Quantum Max Cut on a graph with 12 vertices and 22 edges

On 12 qubits, hᵢⱼ = (1 − SWAPᵢⱼ)/2 projects on a singlet. Bound the top eigenvalue λ of Σ hᵢⱼ over the 22 edges 1–2, 1–4, 1–11, 2–3, 2–6, 2–10, 3–4, 3–6, 4–5, 4–11, 5–6, 5–7, 6–7, 6–8, 7–8, 7–12, 8–9, 9–10, 9–11, 9–12, 10–11, 11–12.

Bounds are rounded outwards (lower ones down, upper ones up). Percentages come from the printed bounds, and the share of λ that the matching achieves is rounded down.

Any state's score bounds λ from below. A maximum cut, {1,3,5,8,10,12} | {2,4,6,7,9,11}, misses 2–6, 4–11, 6–7, 9–11, and scores 18/2 as a product state. Singlets on the matching 1–11, 2–10, 3–6, 4–5, 7–12, 8–9 leave 1/4 on the other edges, and score 6 + 16/4 = 10.

From above, a star of d edges has Σh ≤ (d+1)/2, so the positive parts of 2⟨h⟩ − 1 form a fractional matching. Its dual, yᵢ + yⱼ ≥ 1 with y = 1 on {2,4,6,7,9,11} (0 elsewhere), gives λ ≤ (22 + 6)/2 = 14.

Squares of Hermitian operators are nonnegative, and expand by h² = h and {hᵢⱼ, hᵢₖ} = (hᵢⱼ + hᵢₖ − hⱼₖ)/2. Images are under (1 3)(2 4)(5 10)(6 11)(7 9)(8 12).
  (3 − 2(h₁,₂ + h₁,₁₁) − h₁,₄)² = 9 − 5(h₁,₂ + h₁,₁₁) − 3h₁,₄ − (h₂,₄ + h₄,₁₁) − 2h₂,₁₁, weight 6, 2 images
  (10 − 6(h₁,₂ + h₂,₁₀) − h₂,₃ − 2h₂,₆)² = 100 − 57(h₁,₂ + h₂,₁₀) − 12h₂,₃ − 23h₂,₆ − 3(h₁,₃ + h₃,₁₀) − 6(h₁,₆ + h₆,₁₀) − 18h₁,₁₀ − h₃,₆, weight 1, 2 images
  (2 − (h₆,₈ + h₇,₈ + h₈,₉))² = 4 − 2(h₆,₈ + h₇,₈ + h₈,₉) − 0.5(h₆,₇ + h₆,₉ + h₇,₉), weight 45, 2 images
  (2 − (h₂,₁₀ + h₉,₁₀ + h₁₀,₁₁))² = 4 − 2(h₂,₁₀ + h₉,₁₀ + h₁₀,₁₁) − 0.5(h₂,₉ + h₂,₁₁ + h₉,₁₁), weight 15, 2 images
  (3 − 2(h₁,₄ + h₁,₁₁ + h₄,₁₁))² = 9 − 6(h₁,₄ + h₁,₁₁ + h₄,₁₁), weight 10, 2 images
  (3 − 2(h₅,₆ + h₅,₇ + h₆,₇))² = 9 − 6(h₅,₆ + h₅,₇ + h₆,₇), weight 10, 2 images
The weighted sum is ≥ 0, with constant 2×6×9 + 2×100 + 2×45×4 + 2×15×4 + 2×10×9 + 2×10×9 = 1148. Dropping non-edges, each coefficient of −h should reach 90:
  1–2, 3–4: 6×5 + 57 = 87, short by 3 each
  1–4, 2–3: 6×3 + 12 + 10×6 = 90
  1–11, 3–6: 6×5 + 1 + 10×6 = 91
  2–6, 4–11: 6×1 + 23 + 10×6 = 89, short by 1 each
  2–10, 4–5: 57 + 15×2 = 87, short by 3 each
  5–6, 10–11: 15×2 + 10×6 = 90
  5–7, 9–10: 15×2 + 10×6 = 90
  6–7, 9–11: 45×0.5 + 15×0.5 + 10×6 = 90
  6–8, 11–12: 45×2 = 90
  7–8, 9–12: 45×2 = 90
  7–12, 8–9: 45×2 = 90
Since h ≤ 1, λ ≤ (1148 + 14)/90 < 12.9112.

Diagonalization certifies 11.8851 ≤ λ ≤ 11.8852. Measured from the lower end, the stars are 18% off and these squares 8.6%. At level k of a hierarchy, a semidefinite program finds the best sum of squares of degree-k polynomials in Paulis or swaps:
  Pauli level 1 (36 moments): λ ≤ 16.4661, 39% off
  swap level 1 (801 moments, 0.5 s): λ ≤ 12.1225, 2.0% off
  Pauli level 2 (801 moments, 0.6 s): λ ≤ 11.9655, 0.68% off

Uncertified ⟨h⟩ at swap level 1 (in brackets, the top eigenstate), for one edge of each symmetry class: 0.71 (0.75) on 1–2, 0.51 (0.45) on 1–4, 0.64 (0.65) on 1–11, 0.29 (0.22) on 2–6, 0.64 (0.64) on 2–10, 0.67 (0.74) on 5–6, 0.57 (0.49) on 5–7, 0.14 (0.11) on 6–7, 0.58 (0.51) on 6–8, 0.63 (0.70) on 7–8, 0.69 (0.68) on 7–12. The relaxation puts 17.504 on the 55 pairs within {1,2,4…12}, where a total spin ≥ 1/2 allows (11 − 1)(11 + 3)/8 = 17.5. That constraint with its symmetry images gains almost nothing.

Total spin 6 scores 0. For each lower total spin S, the top eigenvalue, and its bound from swap level 1 with ⟨hS²⟩ = S(S+1)⟨h⟩ imposed:
  S = 5, irrep [11,1], dimension 12 − 1 = 11: 3.324; bound 3.423
  S = 4, irrep [10,2], dimension 66 − 12 = 54: 6.357; bound 6.571
  S = 3, irrep [9,3], dimension 220 − 66 = 154: 8.507; bound 8.894
  S = 2, irrep [8,4], dimension 495 − 220 = 275: 10.125; bound 10.603
  S = 1, irrep [7,5], dimension 792 − 495 = 297: 11.247; bound 11.705
  S = 0, irrep [6,6], dimension 924 − 792 = 132: 11.885; bound 12.109
Only S = 0 has a bound reaching λ.

By the printed squares alone, the matching achieves 10/12.9112 ≥ 77.4% of λ.